The saturation field of a Heisenberg magnet on a trigonal bipyramid

Site i has spin sᵢ and spin vector Sᵢ (ħ = 1). When −BΣᵢ Sᵢᶻ is added, the fully polarized state is a ground state exactly when B ≥ B*. Enclose B* for
  (a) H = S₁·S₂ + S₁·S₃ + S₁·S₄ + S₁·S₅ + S₂·S₃ + S₂·S₄ + S₂·S₅ + S₃·S₄ + S₃·S₅, with all spins 1
  (b) H = S₁·S₂ + S₁·S₃ + S₁·S₄ + S₁·S₅ + S₂·S₃ + S₂·S₄ + S₂·S₅ + S₃·S₄ + S₃·S₅, with spin 1/2 on sites 1, 2 and 3; 5/2 on sites 4 and 5
  (c) H = S₁·S₂ + S₁·S₃ + S₁·S₄ + S₁·S₅ + S₂·S₃ + S₂·S₄ + S₂·S₅ + S₃·S₄ + S₃·S₅, with all spins 1/2
  (d) H = S₁·S₂ + S₁·S₃ + S₁·S₄ + S₁·S₅ + S₂·S₃ + S₂·S₄ + S₂·S₅ + S₃·S₄ + S₃·S₅, with all spins 3/2

(a) Put nᵢ = sᵢ − Sᵢᶻ ≥ 0 and let J be the couplings. Counted from the polarized state, the energy is Σ Jnᵢnⱼ + Σ (B − Σⱼ Jsⱼ)nᵢ plus the transverse exchange. With |A|² = A†A, that exchange is the cross part of W/2, where
  W = (1/2)|S₁⁺ + S₂⁺ + S₃⁺ + 2S₄⁺|² + (1/2)|S₁⁺ + S₂⁺ + S₃⁺ + 2S₅⁺|².
The rest of W is Σ κᵢSᵢ⁻Sᵢ⁺, and Sᵢ⁻Sᵢ⁺ = nᵢ(2sᵢ + 1 − nᵢ) ≤ 2sᵢnᵢ. Both W and Σ Jnᵢnⱼ are nonnegative and can be dropped. So no number of flips lowers the energy once B ≥ Σⱼ Jsⱼ + κᵢsᵢ at every site:
site | Σⱼ Jsⱼ | κᵢ | field
1 | 4 | 1/2 + 1/2 = 1 | 5
2 | 4 | 1/2 + 1/2 = 1 | 5
3 | 4 | 1/2 + 1/2 = 1 | 5
4 | 3 | 2 | 5
5 | 3 | 2 | 5
So B* ≤ 5.

One magnon, made by Σ uᵢSᵢ⁻, lowers the energy if B < Σ Jsᵢsⱼ(uᵢ − uⱼ)²/Σ sᵢuᵢ². With u = (2, 1, −1, −1, −1),
  B* ≥ [1² + 3·3² + 3·2²]/[2² + 4·1²] = 5. The bounds meet, so B* = 5.

(b) Now
  W = (1/2)|S₁⁺ + S₂⁺ + S₃⁺ + 2S₄⁺|² + (1/2)|S₁⁺ + S₂⁺ + S₃⁺ + 2S₅⁺|².
It is enough that B reach these fields:
site | Σⱼ Jsⱼ | κᵢ | field
1 | 6 | 1/2 + 1/2 = 1 | 13/2
2 | 6 | 1/2 + 1/2 = 1 | 13/2
3 | 6 | 1/2 + 1/2 = 1 | 13/2
4 | 3/2 | 2 | 13/2
5 | 3/2 | 2 | 13/2
So B* ≤ 13/2.

With u = (0, −1, 1, 0, 0),
  B* ≥ [(11/2)·1² + (1/4)·2²]/[1²] = 13/2 = 6.5. The bounds meet, so B* = 13/2 = 6.5.

(c) Now
  W = (1/2)|S₁⁺ + S₂⁺ + S₃⁺ + 2S₄⁺|² + (1/2)|S₁⁺ + S₂⁺ + S₃⁺ + 2S₅⁺|².
It is enough that B reach these fields:
site | Σⱼ Jsⱼ | κᵢ | field
1 | 2 | 1/2 + 1/2 = 1 | 5/2
2 | 2 | 1/2 + 1/2 = 1 | 5/2
3 | 2 | 1/2 + 1/2 = 1 | 5/2
4 | 3/2 | 2 | 5/2
5 | 3/2 | 2 | 5/2
So B* ≤ 5/2.

With u = (2, 1, −1, −1, −1),
  B* ≥ [(1/4)·1² + (3/4)·3² + (3/4)·2²]/[(1/2)·2² + 2·1²] = 5/2 = 2.5. The bounds meet, so B* = 5/2 = 2.5.

(d) Now
  W = (1/2)|S₁⁺ + S₂⁺ + S₃⁺ + 2S₄⁺|² + (1/2)|S₁⁺ + S₂⁺ + S₃⁺ + 2S₅⁺|².
It is enough that B reach these fields:
site | Σⱼ Jsⱼ | κᵢ | field
1 | 6 | 1/2 + 1/2 = 1 | 15/2
2 | 6 | 1/2 + 1/2 = 1 | 15/2
3 | 6 | 1/2 + 1/2 = 1 | 15/2
4 | 9/2 | 2 | 15/2
5 | 9/2 | 2 | 15/2
So B* ≤ 15/2.

With u = (4, −1, −1, −1, −1),
  B* ≥ [9·5²]/[(3/2)·4² + 6·1²] = 15/2 = 7.5. The bounds meet, so B* = 15/2 = 7.5.